An undecomino in the magnetic field B = 1.5

■ · · ·
■ ■ ■ ■
■ ■ ■ ■
■ ■ · ·

These unit squares have the origin at the picture's lower left corner. Bound the lowest eigenvalue λ₁ of the continuum (−i∇ − A)², with curl A = B and hard walls.

Bounds, including that on |A|, are rounded outwards (lower ones down, upper ones up). Percentages come from the printed bounds.

The flux is 1.5×11/2π = 2.63 quanta. Take A = B(−0.6y + 1.2, 0.4x − 0.5).

hull corner | A/B | squared
(0, 4) | (−1.2, −0.5) | 1.69
(0, 0) | (1.2, −0.5) | 1.69
(2, 0) | (1.2, 0.3) | 1.53
(4, 1) | (0.6, 1.1) | 1.57
(4, 3) | (−0.6, 1.1) | 1.57
(1, 4) | (−1.2, −0.1) | 1.45

So |A| ≤ 1.3B, and by the triangle inequality no √λₙ moves faster than 1.3 per unit of B. If the bound so carried for level n exceeds Ritz value n − 1, Lehmann–Goerisch restores tight lower bounds below n. Each step thus spends at least one level. At B = 0, where Lehmann–Goerisch starts the chain from Liu's bound on a higher level, 2.5074 ≤ λ₁ ≤ 2.5077. Each row carries one bound to the next field, checks it against the Ritz value below it, and encloses λ₁ there.

at the old B | new B | carried bound | Ritz | λ₁
λ₁₈ ≥ 26.95 | 0.12 | (√26.95 − 0.156)² ≥ 25.35 | λ₁₇ ≤ 25.18 | 2.509 to 2.510
λ₁₇ ≥ 24.96 | 0.14 | (√24.96 − 0.026)² ≥ 24.70 | λ₁₆ ≤ 24.56 | 2.509 to 2.511
λ₁₆ ≥ 24.33 | 0.18 | (√24.33 − 0.052)² ≥ 23.81 | λ₁₅ ≤ 23.61 | 2.511 to 2.512
λ₁₅ ≥ 23.47 | 0.23 | (√23.47 − 0.065)² ≥ 22.84 | λ₁₄ ≤ 22.62 | 2.514 to 2.515
λ₁₄ ≥ 22.41 | 0.41 | (√22.41 − 0.234)² ≥ 20.24 | λ₁₃ ≤ 20.10 | 2.528 to 2.529
λ₁₃ ≥ 20.05 | 0.46 | (√20.05 − 0.065)² ≥ 19.47 | λ₁₂ ≤ 19.35 | 2.533 to 2.535
λ₁₂ ≥ 19.25 | 0.6 | (√19.25 − 0.182)² ≥ 17.68 | λ₁₁ ≤ 17.52 | 2.552 to 2.553
λ₁₁ ≥ 17.48 | 0.71 | (√17.48 − 0.143)² ≥ 16.30 | λ₁₀ ≤ 16.23 | 2.570 to 2.571
λ₁₀ ≥ 16.16 | 0.85 | (√16.16 − 0.182)² ≥ 14.72 | λ₉ ≤ 14.63 | 2.597 to 2.599
λ₉ ≥ 14.59 | 0.97 | (√14.59 − 0.156)² ≥ 13.42 | λ₈ ≤ 13.36 | 2.624 to 2.626
λ₈ ≥ 13.30 | 1.13 | (√13.30 − 0.208)² ≥ 11.82 | λ₇ ≤ 11.72 | 2.666 to 2.667
λ₇ ≥ 11.68 | 1.2 | (√11.68 − 0.091)² ≥ 11.06 | λ₆ ≤ 11.01 | 2.686 to 2.687
λ₆ ≥ 10.90 | 1.29 | (√10.90 − 0.117)² ≥ 10.14 | λ₅ ≤ 10.06 | 2.714 to 2.715
λ₅ ≥ 9.976 | 1.5 | (√9.976 − 0.273)² ≥ 8.325 | λ₄ ≤ 7.812 | 2.78552 to 2.78579

After 14 steps with 1091 quintic functions (3.1 s), 2.78552 ≤ λ₁ ≤ 2.78579, a width of 0.097% of the magnetic shift, which is about 2.78579 − 2.5074 = 0.27839. Also 4.248 ≤ λ₂ ≤ 4.249 and 5.999 ≤ λ₃ ≤ 6.000. The Landau bound λ₁ ≥ B reaches 54% of λ₁, and the diamagnetic bound, which is the field-free 2.5074, reaches 90%. Uncertified, the field-free state has the position covariance C ≈ [0.469, 0.084; 0.084, 0.251], so its shift B² det C/tr C ≈ 0.346 in the best linear gauge is 1.24 times the true one.